A Coulomb centre in an anisotropic trap

A particle in three dimensions has H = p₁² + p₂² + p₃² − 4/r + x²/16 + y² + z²/16, with ħ = 1 and momenta p₁, p₂, p₃ along x, y, z. Enclose its lowest energy E₀.

Bounds are rounded outwards (lower ones down, upper ones up). Gaps and percentages come from the rounded numbers as printed.

Split the coefficient of pᵢ² as sᵢ² + tᵢ². Expanding Σ‖(sᵢ∂ᵢ + κxᵢ/r)ψ‖² ≥ 0 gives Σsᵢ²pᵢ² ≥ (κ/r)Σsᵢ(1 − xᵢ²/r²) − κ², and the last sum is at least that of the two smallest sᵢ, so κ can be set to cancel the Coulomb term. The rest of each kinetic term goes to the trap, as t²p² + w²x² ≥ tw.

All of the kinetic energy: s = (1, 1, 1) needs κ = 4/(1 + 1) = 2, so E₀ ≥ −4.

One share for all axes: s = (24/25, 24/25, 24/25) leaves t = (7/25, 7/25, 7/25), and needs κ = 4/(24/25 + 24/25) = 25/12, so E₀ ≥ −625/144 + 7/100 + 7/25 + 7/100 = −14113/3600 > −3.921.

A share for each axis: s = (1, 24/25, 1) leaves t = (0, 7/25, 0), and needs κ = 4/(24/25 + 1) = 100/49, so E₀ ≥ −10000/2401 + 7/25 > −3.885.

A radial state sees the averages over the axes, (−∇² + V) with V = 3r²/8 − 4/r; call the bracket's lowest level ε. The state ψ = e^(−ar) has ⟨rⁿ⁺¹⟩/⟨rⁿ⟩ = (n + 3)/(2a), and kinetic energy a². So ⟨−∇² + V⟩ = a² + 9/(8a²) − 4a, which has a minimum near a = 2.12, and a = 2 gives ε ≤ 4 + 9/32 − 8 = −119/32 < −3.718. Hence E₀ ≤ ε ≤ −119/32 < −3.718.

So −3.885 ≤ E₀ ≤ −3.718, a gap of 3.8% of the kinetic energy (4.42). Numerically (uncertified) E₀ ≈ −3.7544. On the same scale the lower bounds −4.000, −3.921 and −3.885 miss it by 5.6%, 3.8% and 3.0%, and the upper by 0.82%.